The transverse-field Ising model on a 6-site fragment of the face-centred cubic lattice, at Γ = 3

With Pauli matrices on 6 sites, H = C − Γ Σ Xᵢ and C = Σ J ZᵢZⱼ over 10 bonds:
J = 1 on 1–2, 1–3, 1–4, 1–5, 2–4, 2–5, 3–4, 3–6, 4–5, 4–6
Bound the lowest energy E₀.

Bounds are rounded outwards (lower ones down, upper ones up), and the values g(b) are rounded down before they are summed. Errors come from the printed bounds.

C is least, −4, in 8 configurations, such as {1,4} down, which frustrates 1–4, 2–5, 3–6. So −4 − 6×3 = −22 ≤ E₀ ≤ −18, the energy with every X = 1. Give each site half of its bonds' energy, of size at most ½Σ|J|. Xᵢ anticommutes with that, so E₀ ≥ −√(3² + 1²) − 3×√(3² + 1.5²) − √(3² + 2²) − √(3² + 2.5²) ≥ −20.736. That ignores frustration. Sharing out only 0.75C, and bounding the rest by C's minimum, E₀ ≥ −0.25×4 − √(3² + 0.75²) − 3×√(3² + 1.125²) − √(3² + 1.5²) − √(3² + 1.875²) ≥ −20.597.

No off-diagonal element is positive, so E₀ ≥ min Hψ/ψ over configurations, for any ψ > 0 (Barta). Take ψ = r^(C/2) with r = 0.87. If flipping site i raises C by 2bᵢ, then Hψ/ψ = Σ g(bᵢ) with g(b) = −b/2 − 3×0.87ᵇ, which is at least −3.996 at b = 5, −3.719 at 4, −3.476 at 3, −3.271 at 2, −3.11 at 1, −3 at 0, −2.949 at −1, −2.964 at −2, −3.056 at −3, −3.237 at −4, −3.52 at −5. The worst configuration at each value of C:
C | configurations | down spins of the worst | Hψ/ψ
−4 | 8 | {1,4} | g(3) + g(2) + 3g(1) + g(0) ≥ −19.077
−2 | 22 | {2,3,4,5} | g(4) + g(2) + g(1) + 3g(−1) ≥ −18.947
0 | 16 | {4} | g(5) + g(0) + 3g(−1) + g(−2) ≥ −18.807
2 | 6 | {1} | g(4) + 3g(−1) + g(−2) + g(−3) ≥ −18.586
4 | 8 | {3} | g(3) + g(0) + g(−2) + 3g(−3) ≥ −18.608
6 | 2 | {1…5} | g(2) + g(−1) + 3g(−3) + g(−4) ≥ −18.625
10 | 2 | {} | g(−2) + 3g(−3) + g(−4) + g(−5) ≥ −18.889
So Barta's bound is E₀ ≥ −19.077.

The eigenvector certifies −18.65223 ≤ E₀ ≤ −18.65222. It has mean X ≈ 0.97, and weight ≈ 0.21 on the 8 minima of C. Optimized Barta and Rayleigh bounds, with sizes counted after symmetry, and errors from that upper end relative to the 0.65222 that it gains below −18:
  log ψ ∝ C (1 parameter): −19.047 (61%) and −18.6473 (0.75%)
  a weight per bond (8 parameters): −18.903 (38%) and −18.6489 (0.51%)
  + ZᵢZⱼ at distance 2 (11 parameters): −18.697 (6.9%) and −18.65215 (0.011%)
  + any function of each bᵢ (18 parameters): −18.6551 (0.44%) and −18.65222 (<0.01%)
Minimizing ⟨H⟩ subject only to ⟨O†O⟩ ≥ 0 needs no enumeration. It gives −18.666 (2.1%; 38 moments) with O spanned by 1 and single Paulis, −18.666 (2.1%; 75 moments) with bond ZZ too and −18.65223 (<0.01%; 308 moments, 0.2 s) with all bond strings.

The two simple lower bounds at other fields, each retuned, with wC shared out among the sites and the rest bounded by C's minimum:
Γ | w | anticommutation ≥ | r | Barta ≥ | E₀ ≤
0.25 | 0.05 | −5.39 | 0.54 | −4.77 | −4.39
1 | 0.25 | −9.54 | 0.729 | −8.11 | −7.44
10 | 1 | −60.90 | 0.9536 | −60.38 | −60.22